Two-mode Rabi model: which of two sectors lies lower

A doublet (σz = ±1, σ₊ = σ₋† = |↑⟩⟨↓|) couples to untruncated oscillators a and b. In units of a's quantum,
H = a†a + b†b + σz + 0.3(ab + a†b†)(σ₊ + σ₋).
E₁ is the lowest energy among the states that H connects to |0,0,↓⟩ (no quanta in a, none in b), and E₂ the same for |0,1,↓⟩. Enclose E₂ − E₁.

Bounds are rounded outwards (lower ones down, upper ones up), and pivots are rounded down. Gaps come from the printed numbers.

First sector. abσ₊ annihilates |0,0,↓⟩, and a†b†σ₊ and a†b†σ₋ alternately generate |0,0,↓⟩, |1,1,↑⟩, |2,2,↓⟩, |3,3,↑⟩, |4,4,↓⟩, …. In this chain d(n) = ⟨n|H|n⟩ and β(n) = ⟨n−1|H|n⟩², counting sites from 0.
|2j,2j,↓⟩: d(2j) = 2j + 2j − 1 = 4j − 1, β(2j) = 0.09(2j)².
|2j+1,2j+1,↑⟩: d(2j+1) = (2j+1) + (2j+1) + 1 = 4j + 3, β(2j+1) = 0.09(2j+1)².
Thus d = −1, 3, 3, 7, 7, 11, 11, 15, … and β = 0, 0.09, 0.36, 0.81, 1.44, 2.25, 3.24, 4.41, ….

Second sector. abσ₊ annihilates |0,1,↓⟩, and a†b†σ₊ and a†b†σ₋ alternately generate |0,1,↓⟩, |1,2,↑⟩, |2,3,↓⟩, |3,4,↑⟩, |4,5,↓⟩, ….
|2j,2j+1,↓⟩: d(2j) = 2j + (2j+1) − 1 = 4j, β(2j) = 0.09(2j+1)(2j).
|2j+1,2j+2,↑⟩: d(2j+1) = (2j+1) + (2j+2) + 1 = 4j + 4, β(2j+1) = 0.09(2j+2)(2j+1).
Thus d = 0, 4, 4, 8, 8, 12, 12, 16, … and β = 0, 0.18, 0.54, 1.08, 1.8, 2.7, 3.78, 5.04, ….

In the first sector, ψ = (50, −4, 1) has Σψ² = 2517 and Σdψ² = −2500 + 48 + 3 = −2449, and the links subtract 2(200√0.09 + 4√0.36) ≥ 124.8, so ⟨H⟩ ≤ (−2449 − 124.8)/2517 ≤ −1.022. For any weight q > 0, a link can lower the energy by at most qψ(n)² + (β/q)ψ(n−1)², by a completed square. So H ≥ diag R, with R(n) = d(n) − q(n) − β(n+1)/q(n+1) and q(0) = 0. In the second sector, q(2j) = 1.25(2j+1) and q(2j+1) = 1.25(2j+2) give, for n ≥ 1,
R(2j) = 4j − 1.25(2j+1) − 0.072(2j+1) = 1.356j − 1.322,
R(2j+1) = 4j + 4 − 1.25(2j+2) − 0.072(2j+2) = 1.356j + 1.356.
Beyond site 3, R(n) ≥ R(4) = 1.39 ≥ x = −0.048, so there the pivots of H − x, eliminated inwards by p(n) = d(n) − x − β(n+1)/p(n+1), are at least q(n). From q(4) = 6.25, rounding down:
p(3): 8.048 − 1.8/6.25 → 7.76
p(2): 4.048 − 1.08/7.76 → 3.908
p(1): 4.048 − 0.54/3.908 → 3.909
p(0): 0.048 − 0.18/3.909 → 0.001
All are positive, so E₂ ≥ −0.048 > −1.022 ≥ E₁.

Conversely, for E₂, ψ = (50, −5, 1) has Σψ² = 2526 and Σdψ² = 100 + 4 = 104, and the links subtract 2(250√0.18 + 5√0.54) ≥ 219.4, so ⟨H⟩ ≤ (104 − 219.4)/2526 ≤ −0.045. For E₁, q(2j) = 1.6(2j) and q(2j+1) = 1.6(2j+1) give
R(2j) = 4j − 1 − 1.6(2j) − 0.05625(2j+1) = 0.6875j − 1.05625,
R(2j+1) = 4j + 3 − 1.6(2j+1) − 0.05625(2j+2) = 0.6875j + 1.2875.
Beyond site 3, R(n) ≥ R(4) = 0.31875 ≥ x = −1.024, and from q(4) = 6.4:
p(3): 8.024 − 1.44/6.4 → 7.799
p(2): 4.024 − 0.81/7.799 → 3.92
p(1): 4.024 − 0.36/3.92 → 3.932
p(0): 0.024 − 0.09/3.932 → 0.001
Hence 0.974 ≤ E₂ − E₁ ≤ −0.045 + 1.024 = 0.979.

With more digits, and the two gaps' sum relative to the splitting of about 0.977:
last site kept | E₁ | E₂ | both gaps/splitting | decided | time
1 | [−1.02302, −1.02237] | [−0.0462, −0.0445] | 0.0024 | yes | 6 ms
2 | [−1.022904, −1.022881] | [−0.046094, −0.046005] | 1.1e-4 | yes | 6 ms
3 | [−1.02289474, −1.02289433] | [−0.0460613, −0.0460591] | 2.7e-6 | yes | 7 ms
So 0.9768330 ≤ E₂ − E₁ ≤ 0.9768357 from the last row, against 1 without the coupling. The last row's upper states have ⟨a†a⟩ ≈ 0.00607, ⟨b†b⟩ ≈ 0.00607 and ⟨σz⟩ ≈ −0.988, against ⟨a†a⟩ ≈ 0.0125, ⟨b†b⟩ ≈ 1.01 and ⟨σz⟩ ≈ −0.977 (uncertified).

With the couplings scaled by λ:
λ | E₂ − E₁
0.25 | [0.998, 0.999]
0.5 | [0.994, 0.995]
0.75 | [0.987, 0.988]
1 | [0.976, 0.977]
1.25 | [0.963, 0.964]
1.5 | [0.945, 0.946]
2 | [0.897, 0.898]